What an optimal T2′ certificate looks like

Example 1: propynal with its C2–C3 bond stretched to 2.15 Å, in the valence orbitals of 6-31G

Propynal (C₃H₂O, SMILES C#CC=O, with its heavy atoms numbered from the left), with its C2–C3 bond stretched from 1.43 to 2.15 Å. Its nuclei are fixed at these points, in Å:
C1 −0.224 −2.232 0
C2 0.025 −1.056 0
C3 0.468 1.048 0
O −0.343 1.932 0
H5 −0.431 −3.262 0
H6 1.559 1.247 0
We keep 20 electrons in 18 localized RHF/6-31G valence orbitals, freeze 8 core electrons and leave out everything beyond the span of the intrinsic atomic orbitals (built on a minimal ANO-RCC basis). Filled in Hartree–Fock: 1 = σ(C1–C2), 2 = πz(C1–C2), 3 = π(C1–C2), 4 = σ(C1–H5), 5 = σ(C2–C3), 6 = σ(C3–O), 7 = πz(C3–O), 8 = σ(C3–H6), 9 = sp(O), 10 = p(O). Empty: 11 = σ*(C1–C2), 12 = πz*(C1–C2), 13 = π*(C1–C2), 14 = σ*(C1–H5), 15 = σ*(C2–C3), 16 = σ*(C3–O), 17 = πz*(C3–O), 18 = σ*(C3–H6).

H is the Hamiltonian in these orbitals, defined by its integrals rounded to doubles, and E₀ is its lowest singlet energy, in this finite basis and not the continuum. Energies are in millihartree, measured from the Hartree–Fock energy, rounded to −189.33959 hartree. Hartree–Fock means the solution that our iterations reach, which need not be the lowest. Bounds are proved, rounding errors included, and other numbers are only computed. The bounds are rounded outwards, and the windows between them come from the printed numbers. A solve can stop short of its optimum, usually by under 0.1 millihartree, so two solves of the same program can differ slightly.

A lower bound L comes from a semidefinite program that writes H − L as a sum of squares, plus terms that vanish at this electron number and spin. The P, Q and G conditions supply the squares O†O in which O is a sum of terms a_p a_q (P), of terms a†_p a†_q (Q), or of terms a†_p a_q and a constant (G). The T2′ condition supplies (C + u)†(C + u) + (C + v)(C + v)†, whose three-body parts cancel. Here C is a sum of cubic terms a†_p a_q a_r, and u and v are sums of single annihilators. We use the doublet part of T2′, in which C has spin ½ and is a sum of terms E_pq a_r, where E_pq = a†_p↑ a_q↑ + a†_p↓ a_q↓. The dual program minimizes the energy over one- and two-electron density matrices that give the vanishing terms a zero mean and no allowed square a negative one. No real state need have these relaxed density matrices. A square's mean is a quadratic form in its coefficients, so each condition says that this form's matrix has no negative eigenvalue. To write it, we normal-order the terms with respect to Hartree–Fock, and count distinct products of spin-orbital operators as orthonormal.

An upper bound comes from a trial state, for which we try two or more choices of orbitals and starting point, suggested by a rough solve with T2′, and keep the most promising. Apart from the bound, we compute the state's second-order perturbation correction, from a random sample of its terms if there are too many to sum. After the rough solve, each solve starts near the trial state's density matrices or from an earlier solution, so a relaxed value that hardly affects the lower bound can stay too close to the trial state's.

A selected-CI trial state of about 1 million determinants in localized orbitals gives E₀ ≤ −299.0, and second-order perturbation theory would lower its energy by 0.19. P, Q and G give E₀ ≥ −372.9, so the window between the bounds is 73.9 wide. Adding T2′ gives E₀ ≥ −302.9, a window of 3.9.

Where the energy is. The pair energy of two occupied orbitals is the mean of the terms of H that move an electron from each into the empty orbitals.
pair (a selection) | in the trial state | relaxed, with P, Q and G | relaxed, with T2′ too
1,2: σ(C1–C2), πz(C1–C2) | −13.4 | −15.9 | −13.5
1,3: σ(C1–C2), π(C1–C2) | −13.5 | −16.2 | −13.6
2,2: πz(C1–C2), πz(C1–C2) | −19.5 | −20.4 | −19.7
2,3: πz(C1–C2), π(C1–C2) | −27.6 | −33.3 | −28.4
3,3: π(C1–C2), π(C1–C2) | −19.7 | −20.5 | −19.9
4,4: σ(C1–H5), σ(C1–H5) | −14.4 | −19.1 | −14.5
5,5: σ(C2–C3), σ(C2–C3) | −26.3 | −32.2 | −26.4
6,6: σ(C3–O), σ(C3–O) | −9.6 | −12.7 | −9.7
6,7: σ(C3–O), πz(C3–O) | −20.4 | −21.5 | −20.5
7,7: πz(C3–O), πz(C3–O) | −25.6 | −26.8 | −25.7
7,10: πz(C3–O), p(O) | −17.3 | −21.8 | −17.5
8,8: σ(C3–H6), σ(C3–H6) | −15.3 | −21.0 | −15.5

Where the slack is. The certificate isn't unique, since a conserved quantity such as N̂ times an annihilator can be moved between C and u and v. We move all of those out of C, which makes its coefficients traceless. A block's weight is the sum of its squared coefficients, its rank counts its orthogonal squares that weigh over 1 millihartree, and its slack is the mean of its squares in the trial state. The slacks add up to the window, apart from rounding. A spin multiplet of squares counts once in the rank, and in full in the weight. With T2′, the ranks can depend on how many squares our solver starts with, and need not be what the optimum requires. With P, Q and G alone:
block | rank | weight | slack
singlet P | 24 | 1200 | 4.81
triplet P | 8 | 2100 | 3.41
singlet Q | 44 | 4300 | 7.34
triplet Q | 24 | 4300 | 5.86
singlet G | 81 | 17000 | 39.42
triplet G | 46 | 6100 | 12.99
With T2′:
block | rank | weight | slack
singlet P | 2 | 360 | 0.03
triplet P | 0 | under 1 | 0.00
singlet Q | 13 | 2200 | 0.18
triplet Q | 1 | 160 | 0.00
singlet G | 6 | 1600 | 0.77
triplet G | 2 | 39 | 0.00
T2′ | 20 | 18000 | 2.82

Dressed annihilators. The Hartree–Fock state is annihilated by a_s if s is empty and by a†_s if s is filled. So call a_s the leading term of s, in u if s is empty and in v if it is filled. Let Z be the Gram matrix of the T2′ squares' coefficients, shared equally between the two spins, and let W be its block on the leading terms. Column s of Z W⁻¹ defines a square τ_s with the coefficient 1 on the leading term of s and 0 on the other leading terms. With no repulsion, W could be f − μ on the empty orbitals and μ − f on the filled ones, for the Fock matrix f and a Fermi level μ. The table compares them. It then gives, in thousandths, the trial state's mean of the leading term's square alone (n_s or 1 − n_s, for one spin), its mean of τ_s, and the mean of τ_s at the relaxed density matrices of P, Q and G, where a negative value is a violation. We start the solver with each W_ss near |f_ss − μ|. We stop it once the bound has settled, so a W_ss that hardly affects the bound can still be well off its optimal value.
orbital | f_ss | W_ss | leading term alone | τ_s | τ_s, relaxed
1 σ(C1–C2) | −984 | 553 | 8.9 | 0.15 | −5.8
2 πz(C1–C2) | −396 | 56 | 37.4 | 0.66 | −1.0
3 π(C1–C2) | −396 | 49 | 37.1 | 0.64 | 0.3
4 σ(C1–H5) | −734 | 364 | 10.7 | 0.14 | −7.2
5 σ(C2–C3) | −556 | 157 | 45.8 | 0.82 | −28.6
6 σ(C3–O) | −1325 | 834 | 9.9 | 0.12 | −2.1
7 πz(C3–O) | −599 | 206 | 40.1 | 0.41 | −6.1
8 σ(C3–H6) | −840 | 421 | 13.1 | 0.20 | −8.0
9 sp(O) | −908 | 453 | 2.9 | 0.15 | −1.1
10 p(O) | −591 | 156 | 17.1 | 0.69 | −5.8
11 σ*(C1–C2) | 1230 | 1109 | 8.4 | 0.10 | −4.8
12 πz*(C1–C2) | 318 | 271 | 37.5 | 0.53 | −11.5
13 π*(C1–C2) | 319 | 276 | 37.6 | 0.46 | −12.0
14 σ*(C1–H5) | 699 | 620 | 10.2 | 0.08 | −3.4
15 σ*(C2–C3) | 177 | 162 | 59.4 | 1.54 | −25.7
16 σ*(C3–O) | 741 | 624 | 12.3 | 0.13 | −5.4
17 πz*(C3–O) | 127 | 93 | 42.7 | 0.85 | 0.0
18 σ*(C3–H6) | 490 | 457 | 14.7 | 0.23 | −5.8

Off the diagonal:
orbitals (a selection) | f_st | W_st
6,9 (occupied) | −304 | 284
6,8 (occupied) | −118 | 105
5,10 (occupied) | 94 | −75
1,5 (occupied) | −85 | 65
11,14 (empty) | −292 | −253
11,15 (empty) | 138 | 108
15,18 (empty) | 120 | 99
16,18 (empty) | −51 | −45

Double excitations. If the state has the amplitude t on the excitation i↑ j↓ → a↑ b↓, then to first order τ_a needs the term −t E_bj a_i and τ_i the term t E_jb a_a, in order to vanish on it. First-order perturbation theory with the diagonal of f gives t = −(ai|bj)/Δ, where Δ = f_aa + f_bb − f_ii − f_jj. The trial state's counterpart is ⟨a†_a↑ a†_b↓ a_j↓ a_i↑⟩.
i,j → a,b (a selection) | (ai|bj) | Δ | first-order t | trial state | coefficient in τ_a | in τ_i
1,2 → 11,12: σ(C1–C2), πz(C1–C2) → σ*(C1–C2), πz*(C1–C2) | 104 | 2928 | −0.036 | −0.039 | 0.030 | −0.038
1,3 → 11,13: σ(C1–C2), π(C1–C2) → σ*(C1–C2), π*(C1–C2) | 104 | 2929 | −0.036 | −0.039 | 0.030 | −0.038
2,2 → 12,12: πz(C1–C2), πz(C1–C2) → πz*(C1–C2), πz*(C1–C2) | 140 | 1428 | −0.098 | −0.132 | 0.127 | −0.125
2,3 → 12,13: πz(C1–C2), π(C1–C2) → πz*(C1–C2), π*(C1–C2) | 112 | 1429 | −0.078 | −0.081 | 0.085 | −0.084
3,2 → 12,13: π(C1–C2), πz(C1–C2) → πz*(C1–C2), π*(C1–C2) | 14 | 1429 | −0.010 | −0.038 | 0.030 | −0.035
3,3 → 13,13: π(C1–C2), π(C1–C2) → π*(C1–C2), π*(C1–C2) | 141 | 1430 | −0.099 | −0.133 | 0.120 | −0.145
4,4 → 14,14: σ(C1–H5), σ(C1–H5) → σ*(C1–H5), σ*(C1–H5) | 159 | 2866 | −0.055 | −0.083 | 0.071 | −0.055
5,5 → 15,15: σ(C2–C3), σ(C2–C3) → σ*(C2–C3), σ*(C2–C3) | 145 | 1466 | −0.099 | −0.161 | 0.139 | −0.183
6,6 → 16,16: σ(C3–O), σ(C3–O) → σ*(C3–O), σ*(C3–O) | 173 | 4132 | −0.042 | −0.051 | 0.041 | −0.063
6,7 → 16,17: σ(C3–O), πz(C3–O) → σ*(C3–O), πz*(C3–O) | 129 | 2792 | −0.046 | −0.049 | 0.039 | −0.071
7,7 → 17,17: πz(C3–O), πz(C3–O) → πz*(C3–O), πz*(C3–O) | 167 | 1452 | −0.115 | −0.150 | 0.135 | −0.171
8,8 → 18,18: σ(C3–H6), σ(C3–H6) → σ*(C3–H6), σ*(C3–H6) | 153 | 2660 | −0.058 | −0.087 | 0.072 | −0.076
10,7 → 15,17: p(O), πz(C3–O) → σ*(C2–C3), πz*(C3–O) | 84 | 1494 | −0.056 | −0.056 | 0.074 | −0.070
10,10 → 15,15: p(O), p(O) → σ*(C2–C3), σ*(C2–C3) | 68 | 1536 | −0.044 | −0.048 | 0.055 | −0.067

Other terms. These are the largest coefficients of E_pq a_r in some of the τ_s. Before each we give the integral (sr|pq), to which its product with a†_s contributes.

τ_12, led by πz*(C1–C2):
p,q,r | (sr|pq) | coefficient
4,4,2: σ(C1–H5), σ(C1–H5), πz(C1–C2) | 128 | 0.18
14,14,2: σ*(C1–H5), σ*(C1–H5), πz(C1–C2) | 122 | 0.15
12,2,2: πz*(C1–C2), πz(C1–C2), πz(C1–C2) | 140 | 0.13
5,5,2: σ(C2–C3), σ(C2–C3), πz(C1–C2) | −105 | −0.11
1,2,5: σ(C1–C2), πz(C1–C2), σ(C2–C3) | −28 | −0.09
15,15,2: σ*(C2–C3), σ*(C2–C3), πz(C1–C2) | −85 | −0.09
13,3,2: π*(C1–C2), π(C1–C2), πz(C1–C2) | 112 | 0.09
2,1,11: πz(C1–C2), σ(C1–C2), σ*(C1–C2) | 56 | 0.07

τ_15, led by σ*(C2–C3):
p,q,r | (sr|pq) | coefficient
13,13,5: π*(C1–C2), π*(C1–C2), σ(C2–C3) | 107 | 0.39
12,12,5: πz*(C1–C2), πz*(C1–C2), σ(C2–C3) | 107 | 0.38
3,3,5: π(C1–C2), π(C1–C2), σ(C2–C3) | 92 | 0.38
2,2,5: πz(C1–C2), πz(C1–C2), σ(C2–C3) | 92 | 0.37
11,11,5: σ*(C1–C2), σ*(C1–C2), σ(C2–C3) | 121 | 0.37
6,6,5: σ(C3–O), σ(C3–O), σ(C2–C3) | −120 | −0.36
1,1,5: σ(C1–C2), σ(C1–C2), σ(C2–C3) | 110 | 0.36
16,16,5: σ*(C3–O), σ*(C3–O), σ(C2–C3) | −120 | −0.35

How the squares rebuild H. The term a†_s↑ a†_p↓ a_q↓ a_r↑ has the coefficient (sr|pq) in H. The T2′ squares supply it through products of a cubic term with a single operator from u or v, which can carry any of the four indices, and through products of two cubic terms. Up to rounding, the parts in each row add up to the integral.
integral (a selection) | value | single s | single r | single p | single q | two cubic terms | P | Q and G
(1,2|11,12) | 56 | 13 | 4 | 13 | 21 | 5 | 0 | 0
(1,3|1,3) | 78 | 20 | 2 | 20 | 2 | 6 | 0 | 29
(1,3|11,13) | 56 | 13 | 3 | 13 | 21 | 6 | 0 | 0
(6,16|6,16) | 173 | 45 | 26 | 45 | 26 | −5 | 0 | 35
(7,9|17,9) | −58 | 1 | −17 | −6 | −13 | 2 | 0 | −25
(7,17|7,17) | 167 | 37 | 13 | 37 | 13 | 41 | 2 | 24
(8,17|18,17) | 29 | 15 | 9 | 1 | 3 | 2 | −2 | 0
(9,10|9,10) | 101 | 1 | 2 | 1 | 2 | −4 | 0 | 100
(9,10|9,15) | −39 | −7 | 0 | −6 | −7 | −1 | 0 | −19
(11,13|11,13) | 48 | 14 | 6 | 14 | 6 | 2 | 6 | 0
(16,17|16,17) | 42 | 13 | 3 | 13 | 3 | 4 | 5 | 1

Example 2: the cation C₅H₅O⁺ (SMILES [CH+]=CC(=O)C=C) with its C2–C3 bond stretched to 2.85 Å, in the valence orbitals of 6-31G

The definitions and methods carry over from above, with every symbol now referring to this example.

The cation C₅H₅O⁺ (SMILES [CH+]=CC(=O)C=C, with its heavy atoms numbered from the left), with its C2–C3 bond stretched from 1.76 to 2.85 Å. Its nuclei are fixed at these points, in Å:
C1 −0.262 −0.825 −2.88
C2 0.692 −0.581 −2.153
C3 −0.002 0.542 0.373
O −0.151 1.687 0.353
C5 −0.005 −0.544 1.301
C6 −0.236 −0.269 2.592
H7 −1.183 −0.982 −3.383
H8 1.761 −0.578 −2.068
H9 0.174 −1.548 0.946
H10 −0.412 0.735 2.948
H11 −0.251 −1.06 3.327
We keep 30 electrons in 29 localized RHF/6-31G valence orbitals, freeze 12 core electrons and leave out everything beyond the span of the intrinsic atomic orbitals (built on a minimal ANO-RCC basis). Filled in Hartree–Fock: 1 = σ(C1–C2), 2 = π(C1–C2), 3 = π′(C1–C2), 4 = σ(C1–H7), 5 = σ(C2–H8), 6 = σ(C3–O), 7 = π(C3–O), 8 = π′(C3–O), 9 = σ(C3–C5), 10 = sp(O), 11 = σ(C5–C6), 12 = π(C5–C6), 13 = σ(C5–H9), 14 = σ(C6–H10), 15 = σ(C6–H11). Empty: 16 = σ*(C1–C2), 17 = π*(C1–C2), 18 = π*′(C1–C2), 19 = σ*(C1–H7), 20 = σ*(C2–H8), 21 = σ*(C3–O), 22 = π*(C3–O), 23 = π*′(C3–O), 24 = σ*(C3–C5), 25 = σ*(C5–C6), 26 = π*(C5–C6), 27 = σ*(C5–H9), 28 = σ*(C6–H10), 29 = σ*(C6–H11).

Energies are in millihartree, measured from the Hartree–Fock energy, rounded to −266.57095 hartree.

A selected-CI trial state of about 2 million determinants in localized orbitals gives E₀ ≤ −435.2, and second-order perturbation theory would lower its energy by 2.7. P, Q and G give E₀ ≥ −575.5, so the window between the bounds is 140.3 wide. Adding T2′ gives E₀ ≥ −444.5, a window of 9.3.

Where the energy is.
pair (a selection) | in the trial state | relaxed, with P, Q and G | relaxed, with T2′ too
2,2: π(C1–C2), π(C1–C2) | −19.6 | −22.1 | −19.8
2,3: π(C1–C2), π′(C1–C2) | −27.6 | −32.7 | −28.7
3,3: π′(C1–C2), π′(C1–C2) | −20.5 | −21.9 | −20.7
7,7: π(C3–O), π(C3–O) | −22.0 | −24.7 | −22.1
7,8: π(C3–O), π′(C3–O) | −30.6 | −34.8 | −31.4
11,12: σ(C5–C6), π(C5–C6) | −16.3 | −21.4 | −16.7
12,12: π(C5–C6), π(C5–C6) | −19.6 | −23.8 | −19.8

Where the slack is. With P, Q and G alone:
block | rank | weight | slack
singlet P | 53 | 2700 | 8.10
triplet P | 23 | 6600 | 9.82
singlet Q | 69 | 5200 | 13.12
triplet Q | 26 | 3700 | 6.76
singlet G | 154 | 30000 | 79.17
triplet G | 84 | 10000 | 23.19
With T2′:
block | rank | weight | slack
singlet P | 10 | 1100 | 0.12
triplet P | 0 | under 1 | 0.00
singlet Q | 19 | 2500 | 0.30
triplet Q | 0 | under 1 | 0.00
singlet G | 16 | 2900 | 1.71
triplet G | 2 | 85 | 0.00
T2′ | 30 | 32000 | 7.09

Dressed annihilators. Here W is nearly singular, so in forming the τ_s we don't count the leading term of 3.
orbital | f_ss | W_ss | leading term alone | τ_s | τ_s, relaxed
1 σ(C1–C2) | −1145 | 498 | 8.4 | 0.18 | −4.9
2 π(C1–C2) | −573 | 35 | 39.4 | 2.59 | −5.5
3 π′(C1–C2) | −562 | 0 | 37.2 | – | –
4 σ(C1–H7) | −901 | 302 | 10.7 | 0.21 | −7.0
5 σ(C2–H8) | −878 | 286 | 11.3 | 0.27 | −7.4
6 σ(C3–O) | −1655 | 964 | 8.7 | 0.18 | −1.9
7 π(C3–O) | −861 | 255 | 38.2 | 0.81 | −7.1
8 π′(C3–O) | −860 | 250 | 31.6 | 0.91 | −7.1
9 σ(C3–C5) | −1148 | 513 | 13.6 | 0.51 | −13.2
10 sp(O) | −1118 | 449 | 2.7 | 0.37 | −1.0
11 σ(C5–C6) | −1147 | 521 | 10.6 | 0.38 | −8.6
12 π(C5–C6) | −670 | 132 | 39.6 | 1.80 | −22.8
13 σ(C5–H9) | −924 | 349 | 11.1 | 0.32 | −7.4
14 σ(C6–H10) | −939 | 343 | 11.2 | 0.21 | −5.7
15 σ(C6–H11) | −932 | 344 | 11.6 | 0.33 | −7.6
16 σ*(C1–C2) | 988 | 1095 | 8.5 | 0.14 | −4.6
17 π*(C1–C2) | 119 | 300 | 39.2 | 0.68 | −11.1
18 π*′(C1–C2) | 131 | 316 | 37.7 | 0.48 | −12.0
19 σ*(C1–H7) | 515 | 646 | 10.0 | 0.13 | −3.6
20 σ*(C2–H8) | 499 | 634 | 10.8 | 0.16 | −3.7
21 σ*(C3–O) | 607 | 657 | 11.0 | 0.27 | −5.6
22 π*(C3–O) | −67 | 103 | 41.7 | 4.09 | −13.1
23 π*′(C3–O) | −38 | 123 | 34.3 | 2.00 | −21.7
24 σ*(C3–C5) | 419 | 528 | 12.2 | 0.75 | −8.2
25 σ*(C5–C6) | 598 | 721 | 10.2 | 0.25 | −6.5
26 π*(C5–C6) | −36 | 141 | 39.5 | 1.38 | −10.9
27 σ*(C5–H9) | 431 | 579 | 10.2 | 0.19 | −4.6
28 σ*(C6–H10) | 411 | 581 | 10.5 | 0.15 | −4.2
29 σ*(C6–H11) | 411 | 581 | 10.3 | 0.16 | −3.9

Off the diagonal:
orbitals (a selection) | f_st | W_st
6,10 (occupied) | −282 | 256
9,11 (occupied) | −125 | 107
11,14 (occupied) | −114 | 105
11,15 (occupied) | −101 | 91
16,19 (empty) | −272 | −240
16,20 (empty) | 196 | 173
22,24 (empty) | 165 | 143
21,24 (empty) | −152 | −135

Double excitations.
i,j → a,b (a selection) | (ai|bj) | Δ | first-order t | trial state | coefficient in τ_a | in τ_i
2,2 → 17,17: π(C1–C2), π(C1–C2) → π*(C1–C2), π*(C1–C2) | 134 | 1384 | −0.097 | −0.136 | 0.126 | −0.033
2,3 → 17,18: π(C1–C2), π′(C1–C2) → π*(C1–C2), π*′(C1–C2) | 109 | 1385 | −0.079 | −0.083 | 0.086 | −0.027
3,3 → 18,18: π′(C1–C2), π′(C1–C2) → π*′(C1–C2), π*′(C1–C2) | 141 | 1386 | −0.102 | −0.138 | 0.126 | –
4,4 → 19,19: σ(C1–H7), σ(C1–H7) → σ*(C1–H7), σ*(C1–H7) | 159 | 2832 | −0.056 | −0.084 | 0.073 | −0.053
5,5 → 20,20: σ(C2–H8), σ(C2–H8) → σ*(C2–H8), σ*(C2–H8) | 156 | 2754 | −0.057 | −0.085 | 0.075 | −0.057
7,7 → 22,22: π(C3–O), π(C3–O) → π*(C3–O), π*(C3–O) | 161 | 1588 | −0.101 | −0.129 | 0.041 | −0.142
7,8 → 22,23: π(C3–O), π′(C3–O) → π*(C3–O), π*′(C3–O) | 119 | 1616 | −0.074 | −0.075 | 0.037 | −0.090
8,8 → 23,23: π′(C3–O), π′(C3–O) → π*′(C3–O), π*′(C3–O) | 136 | 1644 | −0.083 | −0.099 | 0.057 | −0.120
9,9 → 24,24: σ(C3–C5), σ(C3–C5) → σ*(C3–C5), σ*(C3–C5) | 147 | 3134 | −0.047 | −0.064 | 0.060 | −0.059
11,11 → 25,25: σ(C5–C6), σ(C5–C6) → σ*(C5–C6), σ*(C5–C6) | 144 | 3490 | −0.041 | −0.052 | 0.052 | −0.044
11,12 → 25,26: σ(C5–C6), π(C5–C6) → σ*(C5–C6), π*(C5–C6) | 99 | 2379 | −0.042 | −0.048 | 0.050 | −0.040
12,12 → 26,26: π(C5–C6), π(C5–C6) → π*(C5–C6), π*(C5–C6) | 119 | 1268 | −0.094 | −0.146 | 0.176 | −0.097
13,13 → 27,27: σ(C5–H9), σ(C5–H9) → σ*(C5–H9), σ*(C5–H9) | 158 | 2710 | −0.058 | −0.085 | 0.076 | −0.061
14,14 → 28,28: σ(C6–H10), σ(C6–H10) → σ*(C6–H10), σ*(C6–H10) | 159 | 2700 | −0.059 | −0.087 | 0.077 | −0.065

Other terms.

τ_2, led by π(C1–C2):
p,q,r | (sr|pq) | coefficient
16,16,2: σ*(C1–C2), σ*(C1–C2), π(C1–C2) | 507 | −0.67
16,16,22: σ*(C1–C2), σ*(C1–C2), π*(C3–O) | −62 | 0.62
1,1,22: σ(C1–C2), σ(C1–C2), π*(C3–O) | −62 | 0.61
18,18,2: π*′(C1–C2), π*′(C1–C2), π(C1–C2) | 433 | −0.61
18,18,22: π*′(C1–C2), π*′(C1–C2), π*(C3–O) | −48 | 0.60
3,3,22: π′(C1–C2), π′(C1–C2), π*(C3–O) | −45 | 0.58
17,17,22: π*(C1–C2), π*(C1–C2), π*(C3–O) | −51 | 0.58
20,20,2: σ*(C2–H8), σ*(C2–H8), π(C1–C2) | 372 | −0.57

τ_12, led by π(C5–C6):
p,q,r | (sr|pq) | coefficient
14,14,26: σ(C6–H10), σ(C6–H10), π*(C5–C6) | −108 | 0.27
15,15,26: σ(C6–H11), σ(C6–H11), π*(C5–C6) | −107 | 0.27
28,28,26: σ*(C6–H10), σ*(C6–H10), π*(C5–C6) | −100 | 0.27
29,29,26: σ*(C6–H11), σ*(C6–H11), π*(C5–C6) | −99 | 0.27
26,26,12: π*(C5–C6), π*(C5–C6), π(C5–C6) | 431 | −0.25
6,6,23: σ(C3–O), σ(C3–O), π*′(C3–O) | 82 | −0.21
21,21,23: σ*(C3–O), σ*(C3–O), π*′(C3–O) | 79 | −0.20
26,26,23: π*(C5–C6), π*(C5–C6), π*′(C3–O) | −58 | 0.19

τ_22, led by π*(C3–O):
p,q,r | (sr|pq) | coefficient
16,16,22: σ*(C1–C2), σ*(C1–C2), π*(C3–O) | 186 | −0.63
1,1,22: σ(C1–C2), σ(C1–C2), π*(C3–O) | 185 | −0.63
6,6,22: σ(C3–O), σ(C3–O), π*(C3–O) | 582 | 0.63
3,3,22: π′(C1–C2), π′(C1–C2), π*(C3–O) | 176 | −0.61
16,16,2: σ*(C1–C2), σ*(C1–C2), π(C1–C2) | −62 | −0.60
18,18,22: π*′(C1–C2), π*′(C1–C2), π*(C3–O) | 179 | −0.60
5,5,22: σ(C2–H8), σ(C2–H8), π*(C3–O) | 193 | −0.60
20,20,22: σ*(C2–H8), σ*(C2–H8), π*(C3–O) | 182 | −0.60

How the squares rebuild H.
integral (a selection) | value | single s | single r | single p | single q | two cubic terms | P | Q and G
(1,2|16,17) | 50 | 12 | 1 | 13 | 19 | 5 | 0 | 0
(1,3|16,18) | 55 | 9 | 0 | 15 | 24 | 6 | 0 | 0
(6,7|6,7) | 81 | 22 | 7 | 22 | 7 | 4 | 0 | 20
(6,21|6,21) | 171 | 46 | 25 | 46 | 25 | −2 | 0 | 32
(7,10|22,10) | −55 | 1 | −15 | −4 | −14 | 2 | 0 | −25
(7,22|7,22) | 161 | 38 | 6 | 38 | 6 | 36 | 3 | 33
(8,10|8,10) | 80 | 1 | 9 | 1 | 9 | −7 | 0 | 67
(8,10|23,10) | −53 | 1 | −13 | −6 | −12 | 1 | 0 | −24
(16,17|16,17) | 49 | 13 | 6 | 13 | 6 | 2 | 9 | 1

Example 3: methyl vinyl ketone with the three bonds at C3 each 16° out of plane, in the valence orbitals of 6-31G

The definitions and methods carry over from above, with every symbol now referring to this example.

Methyl vinyl ketone (C₄H₆O, SMILES C=CC(C)=O, with its heavy atoms numbered from the left), with the three bonds at C3 each 16° out of plane. Its nuclei are fixed at these points, in Å:
C1 −0.144 0.09 −1.944
C2 0.027 0.641 −0.749
C3 0.364 −0.179 0.439
C4 −0.064 0.591 1.663
O −0.012 −1.327 0.394
H6 −0.038 −0.976 −2.064
H7 −0.389 0.665 −2.821
H8 −0.071 1.706 −0.593
H9 −0.223 −0.086 2.498
H10 0.703 1.318 1.923
H11 −0.985 1.131 1.45
We keep 28 electrons in 26 localized RHF/6-31G valence orbitals, freeze 10 core electrons and leave out everything beyond the span of the intrinsic atomic orbitals (built on a minimal ANO-RCC basis). Filled in Hartree–Fock: 1 = σ(C1–C2), 2 = π(C1–C2), 3 = σ(C1–H6), 4 = σ(C1–H7), 5 = σ(C2–C3), 6 = σ(C2–H8), 7 = σ(C3–C4), 8 = σ(C3–O), 9 = π(C3–O), 10 = σ(C4–H9), 11 = σ(C4–H10), 12 = σ(C4–H11), 13 = sp(O), 14 = p(O). Empty: 15 = σ*(C1–C2), 16 = π*(C1–C2), 17 = σ*(C1–H6), 18 = σ*(C1–H7), 19 = σ*(C2–C3), 20 = σ*(C2–H8), 21 = σ*(C3–C4), 22 = σ*(C3–O), 23 = π*(C3–O), 24 = σ*(C4–H9), 25 = σ*(C4–H10), 26 = σ*(C4–H11).

Energies are in millihartree, measured from the Hartree–Fock energy, rounded to −229.65543 hartree.

A selected-CI trial state of about 1 million determinants in localized orbitals gives E₀ ≤ −324.1, and second-order perturbation theory would lower its energy by 1.9. P, Q and G give E₀ ≥ −443.8, so the window between the bounds is 119.7 wide. Adding T2′ gives E₀ ≥ −329.6, a window of 5.5.

Where the energy is.
pair (a selection) | in the trial state | relaxed, with P, Q and G | relaxed, with T2′ too
1,2: σ(C1–C2), π(C1–C2) | −16.6 | −20.6 | −16.9
2,2: π(C1–C2), π(C1–C2) | −23.5 | −25.1 | −23.6
3,3: σ(C1–H6), σ(C1–H6) | −14.7 | −19.0 | −14.8
4,4: σ(C1–H7), σ(C1–H7) | −14.8 | −19.0 | −14.9
6,6: σ(C2–H8), σ(C2–H8) | −14.7 | −19.3 | −14.9
7,7: σ(C3–C4), σ(C3–C4) | −13.9 | −19.5 | −14.1
8,9: σ(C3–O), π(C3–O) | −20.5 | −22.3 | −20.7
9,9: π(C3–O), π(C3–O) | −28.6 | −30.0 | −28.7
10,10: σ(C4–H9), σ(C4–H9) | −14.8 | −18.8 | −15.0
11,11: σ(C4–H10), σ(C4–H10) | −14.7 | −18.6 | −14.9
12,12: σ(C4–H11), σ(C4–H11) | −14.6 | −18.6 | −14.8

Where the slack is. With P, Q and G alone:
block | rank | weight | slack
singlet P | 47 | 1800 | 5.32
triplet P | 18 | 4200 | 7.43
singlet Q | 76 | 5200 | 10.38
triplet Q | 31 | 3900 | 4.87
singlet G | 161 | 28000 | 70.34
triplet G | 89 | 9400 | 21.25
With T2′:
block | rank | weight | slack
singlet P | 11 | 840 | 0.07
triplet P | 0 | under 1 | 0.00
singlet Q | 20 | 2900 | 0.13
triplet Q | 5 | 280 | 0.00
singlet G | 15 | 2500 | 0.78
triplet G | 5 | 110 | 0.00
T2′ | 26 | 28000 | 4.45

Dressed annihilators.
orbital | f_ss | W_ss | leading term alone | τ_s | τ_s, relaxed
1 σ(C1–C2) | −878 | 504 | 9.5 | 0.21 | −5.6
2 π(C1–C2) | −407 | 125 | 41.1 | 0.76 | −7.8
3 σ(C1–H6) | −686 | 359 | 10.9 | 0.16 | −4.9
4 σ(C1–H7) | −695 | 374 | 10.8 | 0.15 | −5.0
5 σ(C2–C3) | −788 | 411 | 12.5 | 0.38 | −9.5
6 σ(C2–H8) | −699 | 371 | 11.0 | 0.19 | −5.9
7 σ(C3–C4) | −761 | 398 | 13.1 | 0.39 | −9.3
8 σ(C3–O) | −1219 | 806 | 9.0 | 0.18 | −1.8
9 π(C3–O) | −513 | 190 | 44.7 | 0.65 | −7.5
10 σ(C4–H9) | −666 | 357 | 11.0 | 0.14 | −4.1
11 σ(C4–H10) | −671 | 360 | 11.2 | 0.16 | −4.5
12 σ(C4–H11) | −686 | 376 | 11.3 | 0.18 | −5.7
13 sp(O) | −828 | 449 | 2.3 | 0.15 | −0.5
14 p(O) | −500 | 110 | 4.2 | 0.48 | 2.0
15 σ*(C1–C2) | 889 | 766 | 9.8 | 0.16 | −6.2
16 π*(C1–C2) | 237 | 188 | 42.9 | 0.69 | −7.0
17 σ*(C1–H6) | 660 | 588 | 10.7 | 0.14 | −5.1
18 σ*(C1–H7) | 654 | 583 | 10.5 | 0.12 | −4.4
19 σ*(C2–C3) | 663 | 548 | 13.9 | 0.34 | −11.5
20 σ*(C2–H8) | 660 | 577 | 10.8 | 0.15 | −5.1
21 σ*(C3–C4) | 602 | 504 | 14.5 | 0.32 | −9.7
22 σ*(C3–O) | 857 | 708 | 11.3 | 0.20 | −6.9
23 π*(C3–O) | 243 | 174 | 45.0 | 1.03 | −7.2
24 σ*(C4–H9) | 637 | 571 | 10.9 | 0.12 | −4.1
25 σ*(C4–H10) | 620 | 554 | 11.3 | 0.13 | −4.1
26 σ*(C4–H11) | 618 | 542 | 11.2 | 0.14 | −3.7

Off the diagonal:
orbitals (a selection) | f_st | W_st
8,13 (occupied) | −303 | 281
5,7 (occupied) | −124 | 113
1,5 (occupied) | −115 | 102
1,3 (occupied) | −112 | 102
19,23 (empty) | 98 | 84
21,23 (empty) | −97 | −83
18,20 (empty) | −89 | −80
23,26 (empty) | 85 | 72

Double excitations.
i,j → a,b (a selection) | (ai|bj) | Δ | first-order t | trial state | coefficient in τ_a | in τ_i
1,1 → 15,15: σ(C1–C2), σ(C1–C2) → σ*(C1–C2), σ*(C1–C2) | 145 | 3534 | −0.041 | −0.053 | 0.050 | −0.050
1,2 → 15,16: σ(C1–C2), π(C1–C2) → σ*(C1–C2), π*(C1–C2) | 107 | 2411 | −0.044 | −0.049 | 0.051 | −0.051
2,2 → 16,16: π(C1–C2), π(C1–C2) → π*(C1–C2), π*(C1–C2) | 137 | 1288 | −0.106 | −0.166 | 0.164 | −0.150
2,9 → 16,16: π(C1–C2), π(C3–O) → π*(C1–C2), π*(C1–C2) | −11 | 1394 | 0.008 | 0.024 | −0.026 | 0.016
3,3 → 17,17: σ(C1–H6), σ(C1–H6) → σ*(C1–H6), σ*(C1–H6) | 159 | 2692 | −0.059 | −0.087 | 0.073 | −0.071
4,4 → 18,18: σ(C1–H7), σ(C1–H7) → σ*(C1–H7), σ*(C1–H7) | 159 | 2698 | −0.059 | −0.088 | 0.073 | −0.068
5,5 → 19,19: σ(C2–C3), σ(C2–C3) → σ*(C2–C3), σ*(C2–C3) | 154 | 2902 | −0.053 | −0.075 | 0.067 | −0.073
6,6 → 20,20: σ(C2–H8), σ(C2–H8) → σ*(C2–H8), σ*(C2–H8) | 160 | 2718 | −0.059 | −0.087 | 0.072 | −0.069
7,7 → 21,21: σ(C3–C4), σ(C3–C4) → σ*(C3–C4), σ*(C3–C4) | 154 | 2726 | −0.056 | −0.080 | 0.071 | −0.079
8,8 → 22,22: σ(C3–O), σ(C3–O) → σ*(C3–O), σ*(C3–O) | 176 | 4152 | −0.042 | −0.053 | 0.044 | −0.063
8,9 → 22,23: σ(C3–O), π(C3–O) → σ*(C3–O), π*(C3–O) | 127 | 2832 | −0.045 | −0.049 | 0.043 | −0.067
9,9 → 16,23: π(C3–O), π(C3–O) → π*(C1–C2), π*(C3–O) | −13 | 1506 | 0.009 | 0.026 | −0.009 | 0.033
9,9 → 23,23: π(C3–O), π(C3–O) → π*(C3–O), π*(C3–O) | 162 | 1512 | −0.107 | −0.162 | 0.120 | −0.180
10,10 → 24,24: σ(C4–H9), σ(C4–H9) → σ*(C4–H9), σ*(C4–H9) | 158 | 2606 | −0.061 | −0.090 | 0.076 | −0.072
11,11 → 25,25: σ(C4–H10), σ(C4–H10) → σ*(C4–H10), σ*(C4–H10) | 157 | 2582 | −0.061 | −0.090 | 0.078 | −0.071
12,12 → 26,26: σ(C4–H11), σ(C4–H11) → σ*(C4–H11), σ*(C4–H11) | 156 | 2608 | −0.060 | −0.089 | 0.080 | −0.067
13,13 → 23,23: sp(O), sp(O) → π*(C3–O), π*(C3–O) | 51 | 2142 | −0.024 | −0.024 | 0.017 | −0.027

Other terms.

τ_7, led by σ(C3–C4):
p,q,r | (sr|pq) | coefficient
24,24,21: σ*(C4–H9), σ*(C4–H9), σ*(C3–C4) | −96 | 0.16
10,10,21: σ(C4–H9), σ(C4–H9), σ*(C3–C4) | −92 | 0.16
25,25,21: σ*(C4–H10), σ*(C4–H10), σ*(C3–C4) | −96 | 0.16
26,26,21: σ*(C4–H11), σ*(C4–H11), σ*(C3–C4) | −95 | 0.16
11,11,21: σ(C4–H10), σ(C4–H10), σ*(C3–C4) | −89 | 0.16
12,12,21: σ(C4–H11), σ(C4–H11), σ*(C3–C4) | −90 | 0.15
11,11,7: σ(C4–H10), σ(C4–H10), σ(C3–C4) | 408 | −0.12
25,25,7: σ*(C4–H10), σ*(C4–H10), σ(C3–C4) | 412 | −0.12

τ_19, led by σ*(C2–C3):
p,q,r | (sr|pq) | coefficient
1,1,5: σ(C1–C2), σ(C1–C2), σ(C2–C3) | 100 | 0.08
15,15,5: σ*(C1–C2), σ*(C1–C2), σ(C2–C3) | 106 | 0.08
5,5,19: σ(C2–C3), σ(C2–C3), σ*(C2–C3) | 646 | 0.08
22,22,5: σ*(C3–O), σ*(C3–O), σ(C2–C3) | −108 | −0.07
6,6,5: σ(C2–H8), σ(C2–H8), σ(C2–C3) | 94 | 0.07
20,20,5: σ*(C2–H8), σ*(C2–H8), σ(C2–C3) | 100 | 0.07
8,8,5: σ(C3–O), σ(C3–O), σ(C2–C3) | −100 | −0.07
14,14,14: p(O), p(O), p(O) | −69 | −0.07

How the squares rebuild H.
integral (a selection) | value | single s | single r | single p | single q | two cubic terms | P | Q and G
(1,2|15,16) | 45 | 17 | 4 | 12 | 7 | 5 | 0 | 0
(8,9|8,9) | 71 | 20 | 2 | 20 | 2 | 6 | 0 | 22
(8,9|22,23) | 46 | 9 | 2 | 19 | 11 | 3 | 0 | 1
(8,22|8,22) | 176 | 44 | 31 | 44 | 31 | −9 | 0 | 34
(9,13|23,13) | −56 | 1 | −15 | −8 | −12 | 2 | 0 | −23
(9,23|9,23) | 162 | 36 | 18 | 36 | 18 | 32 | 1 | 21
(13,14|13,14) | 109 | 0 | 2 | 0 | 2 | −2 | 0 | 107
(15,16|15,16) | 41 | 8 | 2 | 8 | 2 | 3 | 18 | 0
(22,23|22,23) | 44 | 14 | 3 | 14 | 3 | 2 | 7 | 1